Completing the square for a quartic-plus-octic potential on the line

(a) A particle on the line has H = −d²/dx² + V with V = x⁸/2 − x⁴/4 (ħ²/2m = 1). E₀ is its lowest energy among odd states. Bound E₀ from below by factorizing H, and from above by a trial state.
(b) As in (a), with V = x⁸/2 − 2x⁴.
(c) As in (a), with V = x⁸/2 − 9x⁴.

Bounds are rounded outwards (lower ones down, upper ones up). Gaps, and the percentages by which bounds miss, come from the rounded numbers as printed.

(a) Writing ψ = xf(|x|) makes f a radial function in 3 dimensions, with ∇²f = f″ + 2f′/x and weight x². Below, x stands for |x|.

For real W(x), integrating ‖f′ + Wf‖² by parts gives H = A†A + U, with A = d/dx + W and U = V + div W − W², where div W = W′ + 2W/x (it is enough to treat f that vanish near x = 0). As A†A ≥ 0, E₀ ≥ inf U, and a number lies under U if the difference can be written with no negative term.

With W = ax, U = x⁸/2 − x⁴/4 − a²x² + 3a, and inf U is largest near a = 1.39. For W = 3x/2,
  div W = 9/2 and W² = 9x²/4
  U = x⁸/2 − x⁴/4 − 9x²/4 + 9/2
  U − 49/20 = x⁸/2 − x⁴/4 − 9x²/4 + 41/20 = (1/2)(x⁴ − 5/4)² + (x² − 9/8)² + 1/320 ≥ 0
so E₀ ≥ 49/20 = 2.45.

Upper bound. The mean energy of any trial state is at least E₀. The state f = e^(−ax²/2) has ⟨xⁿ⁺²⟩/⟨xⁿ⟩ = (n + 3)/(2a), and kinetic energy 3a/2. So ⟨H⟩ = 3a/2 + 945/(32a⁴) − 15/(16a²), which has a minimum near a = 2.35, and a = 5/2 gives E₀ ≤ 15/4 + 189/250 − 3/20 = 1089/250 < 4.36.

A more flexible state does better. Take f = (1 + 2x²)φ with φ = e^(−7x²/4), so that f′/φ = x/2 − 7x³. Averaging over the normalized φ², ⟨xⁿ⁺²⟩/⟨xⁿ⟩ = (n + 3)/7, so ⟨x²⟩ = 3/7, ⟨x⁴⟩ = 15/49, ⟨x⁶⟩ = 15/49, ⟨x⁸⟩ = 135/343, ⟨x¹⁰⟩ = 1485/2401 and ⟨x¹²⟩ = 19305/16807. Then
  norm = ⟨4x⁴ + 4x² + 1⟩ = 60/49 + 12/7 + 1 = 193/49
  kinetic = ⟨49x⁶ − 7x⁴ + x²/4⟩ = 15 − 15/7 + 3/28 = 363/28
  potential = ⟨2x¹² + 2x¹⁰ − x⁸/2 − x⁶ − x⁴/4⟩ = 38610/16807 + 2970/2401 − 135/686 − 15/49 − 15/196 = 198645/67228
and E₀ ≤ (363/28 + 198645/67228)/(193/49) < 4.05.

So 2.45 ≤ E₀ ≤ 4.05, a gap of 40% of the height above the bottom of the well (3.97). Numerically (uncertified) E₀ ≈ 3.943. On the same scale the lower bound misses it by 38%, and the upper bounds 4.36 and 4.05 by 11% and 2.7%. In the numerical state, ⟨A†A⟩ makes up 27% of E₀ − 49/20 and ⟨U − 49/20⟩ the other 73%.

(b) With W = ax², U = x⁸/2 − (a² + 2)x⁴ + 4ax, and inf U is largest near a = 1.38. For W = x²,
  div W = 4x and W² = x⁴
  U = x⁸/2 − 3x⁴ + 4x
  U = x²(x − 5/4)²(x⁴/2 + 5x³/4 + 75x²/32 + 125x/32 + 1589/512) + (1695/1024)x(x − 3/2)² + 955x²/8192 + 1129x/4096 ≥ 0
so E₀ ≥ 0.

Upper bound. The state f = e^(−ax²/2) has ⟨xⁿ⁺²⟩/⟨xⁿ⟩ = (n + 3)/(2a), and kinetic energy 3a/2. So ⟨H⟩ = 3a/2 + 945/(32a⁴) − 15/(2a²), which has a minimum near a = 2.05, and a = 2 gives E₀ ≤ 3 + 945/512 − 15/8 = 1521/512 < 2.98.

A more flexible state does better. Take f = (1 + 2x²)φ with φ = e^(−3x²/2), so that f′/φ = x − 6x³. Averaging over the normalized φ², ⟨xⁿ⁺²⟩/⟨xⁿ⟩ = (n + 3)/6, so ⟨x²⟩ = 1/2, ⟨x⁴⟩ = 5/12, ⟨x⁶⟩ = 35/72, ⟨x⁸⟩ = 35/48, ⟨x¹⁰⟩ = 385/288 and ⟨x¹²⟩ = 5005/1728. Then
  norm = ⟨4x⁴ + 4x² + 1⟩ = 5/3 + 2 + 1 = 14/3
  kinetic = ⟨36x⁶ − 12x⁴ + x²⟩ = 35/2 − 5 + 1/2 = 13
  potential = ⟨2x¹² + 2x¹⁰ − 15x⁸/2 − 8x⁶ − 2x⁴⟩ = 5005/864 + 385/144 − 175/32 − 35/9 − 5/6 = −745/432
and E₀ ≤ (13 − 745/432)/(14/3) = 4871/2016 < 2.42.

So 0.00 ≤ E₀ ≤ 2.42, a gap of 58% of the height above the bottom of the well (4.16). Numerically (uncertified) E₀ ≈ 2.156. On the same scale the lower bound misses it by 52%, and the upper bounds 2.98 and 2.42 by 20% and 6.3%. In the numerical state, ⟨A†A⟩ makes up 16% of E₀ and ⟨U⟩ the other 84%.

(c) With W = ax⁴, U = (1/2 − a²)x⁸ − 9x⁴ + 6ax³, and inf U is largest near a = 0.188. For W = x⁴/6,
  div W = x³ and W² = x⁸/36
  U = 17x⁸/36 − 9x⁴ + x³
  U + 9947/256 = 17x⁸/36 − 9x⁴ + x³ + 9947/256 = (x − 7/4)²(17x⁶/36 + 119x⁵/72 + 833x⁴/192 + 5831x³/576 + 121141x²/9216 + 98327x/6144 + 143199/16384) + (64673/9216)(x − 21/16)² ≥ 0
so E₀ ≥ −9947/256 > −38.86.

With W = bx³ + ax, U = x⁸/2 − b²x⁶ − (2ab + 9)x⁴ + (5b − a²)x² + 3a, and inf U is largest near a = −5.62 and b = 2.15. For W = 32x³/15 − 28x/5,
  div W = 32x²/3 − 84/5 and W² = 1024x⁶/225 − 1792x⁴/75 + 784x²/25
  U = x⁸/2 − 1024x⁶/225 + 1117x⁴/75 − 1552x²/75 − 84/5
  U + 681/25 = (1/2)(x⁴ − 1024x²/225 + 9/2)² + (512/14175)(x² − 189/64)² + 643x⁴/708750 ≥ 0
so E₀ ≥ −681/25 = −27.24.

Upper bound. Take f = φ = x^(35/2) e^(−7x²/2), so that f′/φ = 35/(2x) − 7x. Averaging over the normalized φ², ⟨xⁿ⁺²⟩/⟨xⁿ⟩ = (n + 38)/14, so ⟨1/x²⟩ = 7/18, ⟨x²⟩ = 19/7, ⟨x⁴⟩ = 380/49 and ⟨x⁸⟩ = 25080/343. Then
  kinetic = ⟨49x² − 245 + 1225/(4x²)⟩ = 133 − 245 + 8575/72 = 511/72
  potential = ⟨x⁸/2 − 9x⁴⟩ = 12540/343 − 3420/49 = −11400/343
and E₀ ≤ 511/72 − 11400/343 < −26.13.

So −27.24 ≤ E₀ ≤ −26.13, a gap of 8.2% of the height above the bottom of the well (13.6). Numerically (uncertified) E₀ ≈ −26.852. On the same scale the lower bounds −38.86 and −27.24 miss it by 88% and 2.9%, and the upper by 5.3%. In the numerical state, and for the last W, ⟨A†A⟩ makes up 5% of E₀ + 681/25 and ⟨U + 681/25⟩ the other 95%.